The vorticity at which a superconducting ring nucleates in a non-uniform field

The linearized Ginzburg–Landau operator H = (−i∇ − A)² + 4r² acts on the continuum ring 1/2 < r < 1, with ∂ψ/∂r = 0 at r = 1/2 and ∂ψ/∂r = −2ψ at r = 1. The field is B = −2 + 12r², in the hole too, plus a line of 0.5 flux quanta at the centre, so A_φ = 0.5/r − r + 3r³. Which angular factor e^(imφ) has the lowest level E, and what is E?

Bounds are rounded outwards (lower ones down, upper ones up). Gaps come from the printed numbers.

The enclosed flux is Φ = 0.5 − r² + 3r⁴ quanta, and sector m has the potential (m − Φ)²/r² + 4r². Since 0.4375 ≤ Φ ≤ 2.5, any m < 0 or m > 3 has a higher potential everywhere than the nearer of those two, and can't be lowest. Put r = 1/2 + ½x and call the radial function f(x). For f > 0 obeying the boundary conditions, a sector's lowest level lies within the range of Hf/f (Barta). When its numerator and denominator are expanded in x^j(1 − x)^(n − j), with n the larger degree, Hf/f is a weighted mean of the ratios of their coefficients. Numerical solutions suggest separating the sectors at 7.5.

m = 1: Hf = [−(256 + 512x + 256x²)f″ − (256 + 256x)f′ + (145 + 184x + 148x² + 152x³ + 302x⁴ + 360x⁵ + 228x⁶ + 72x⁷ + 9x⁸)f]/(64 + 128x + 64x²), with f′(1) = −f(1) and f′(0) = 0.
  f = 7 − 4x² + x⁴, f′ = −8x + 4x³,
  Hf/f = (3063 + 7432x + 1480x² − 6840x³ − 2429x⁴ + 2096x⁵ + 536x⁶ − 784x⁷ − 547x⁸ + 72x⁹ + 192x¹⁰ + 72x¹¹ + 9x¹²)/(448 + 896x + 192x² − 512x³ − 192x⁴ + 128x⁵ + 64x⁶).
The ratios are 3063/448 ≈ 6.84, 44188/6272 ≈ 7.05, 285390/39616 ≈ 7.20, 1090580/149248 ≈ 7.31, 2745076/373440 ≈ 7.35, 4792480/653696 ≈ 7.33, 5947232/820800 ≈ 7.25, 5281024/744960 ≈ 7.09, 3324608/485248 ≈ 6.85, 1441280/221440 ≈ 6.51, 404608/67328 ≈ 6.01, 64768/12288 ≈ 5.27, 4352/1024 ≈ 4.25, all below 7.5.

m = 0: Hf = [−(256 + 512x + 256x²)f″ − (256 + 256x)f′ + (113 + 312x + 596x² + 536x³ + 398x⁴ + 360x⁵ + 228x⁶ + 72x⁷ + 9x⁸)f]/(64 + 128x + 64x²).
  f = 9 − 7x² + 3x³, f′ = −14x + 9x²,
  Hf/f = (4601 + 8952x + 221x² − 3933x³ + 346x⁴ + 1276x⁵ + 874x⁶ − 678x⁷ − 435x⁸ + 180x⁹ + 153x¹⁰ + 27x¹¹)/(576 + 1152x + 128x² − 704x³ − 64x⁴ + 192x⁵).
The ratios are 4601/576 ≈ 7.99, 59563/7488 ≈ 7.95, 342796/43328 ≈ 7.91, 1160061/147328 ≈ 7.87, 2569408/327232 ≈ 7.85, 3917720/498816 ≈ 7.85, 4204960/532928 ≈ 7.89, 3185728/399488 ≈ 7.97, 1674944/206208 ≈ 8.12, 583680/69952 ≈ 8.34, 121600/14080 ≈ 8.64, 11584/1280 ≈ 9.05, all above 7.5.

m = 2: Hf = [−(256 + 512x + 256x²)f″ − (256 + 256x)f′ + (689 + 56x − 300x² − 232x³ + 206x⁴ + 360x⁵ + 228x⁶ + 72x⁷ + 9x⁸)f]/(64 + 128x + 64x²).
  f = 3 − x², f′ = −2x,
  Hf/f = (2579 + 1704x − 565x² − 752x³ + 918x⁴ + 1312x⁵ + 478x⁶ − 144x⁷ − 201x⁸ − 72x⁹ − 9x¹⁰)/(192 + 384x + 128x² − 128x³ − 64x⁴).
The ratios are 2579/192 ≈ 13.43, 27494/2304 ≈ 11.93, 130826/12224 ≈ 10.70, 365552/37760 ≈ 9.68, 664560/75200 ≈ 8.84, 824000/100864 ≈ 8.17, 711232/92224 ≈ 7.71, 427904/56704 ≈ 7.55, 174912/22400 ≈ 7.81, 44416/5120 ≈ 8.68, 5248/512 ≈ 10.25, all above 7.5.

m = 3: Hf = [−(256 + 512x + 256x²)f″ − (256 + 256x)f′ + (1745 − 72x − 748x² − 616x³ + 110x⁴ + 360x⁵ + 228x⁶ + 72x⁷ + 9x⁸)f]/(64 + 128x + 64x²).
  f = 3 − x², f′ = −2x,
  Hf/f = (5747 + 1320x − 2965x² − 1776x³ + 1078x⁴ + 1696x⁵ + 574x⁶ − 144x⁷ − 201x⁸ − 72x⁹ − 9x¹⁰)/(192 + 384x + 128x² − 128x³ − 64x⁴).
The ratios are 5747/192 ≈ 29.93, 58790/2304 ≈ 25.52, 267530/12224 ≈ 21.89, 711664/37760 ≈ 18.85, 1223376/75200 ≈ 16.27, 1419392/100864 ≈ 14.07, 1128704/92224 ≈ 12.24, 612992/56704 ≈ 10.81, 221760/22400 ≈ 9.90, 49536/5120 ≈ 9.68, 5248/512 ≈ 10.25, all above 7.5.

So the ground state has m = 1. Polynomials fitted to flatten Hf/f about the numerical energies, checked exactly, for it and for m = 0, which lies about 1.33 higher:
degree | E ≥ | E ≤ | m = 0 level ≥ | ≤ | E's gap/splitting | seconds
3 | 6.3 | 7.5 | 7.96 | 8.32 | 0.90 | 0.01
4 | 6.67 | 6.80 | 8.061 | 8.088 | 0.098 | 0.01
6 | 6.7395 | 6.7441 | 8.0699 | 8.0764 | 0.0035 | 0.02
8 | 6.74150 | 6.74194 | 8.07280 | 8.07335 | 3.3e-4 | 0.03
11 | 6.74171624 | 6.74171688 | 8.0730747 | 8.0730758 | 4.8e-7 | 0.04

The candidate sectors' lowest levels are about 8.073 (m = 0), 6.742 (m = 1), 9.325 (m = 2) and 15.291 (m = 3).

The lowest sector as B is scaled, with the flux line fixed:
factor | m | lower | upper
0.3 | 1 | 6.5996 | 6.5997
0.55 | 1 | 6.5736 | 6.5737
0.85 | 1 | 6.6555 | 6.6556
1 | 1 | 6.7417 | 6.7418
1.1 | 1 | 6.8154 | 6.8155
So E is lower at factor 0.55 than at 0.3, although the field is stronger.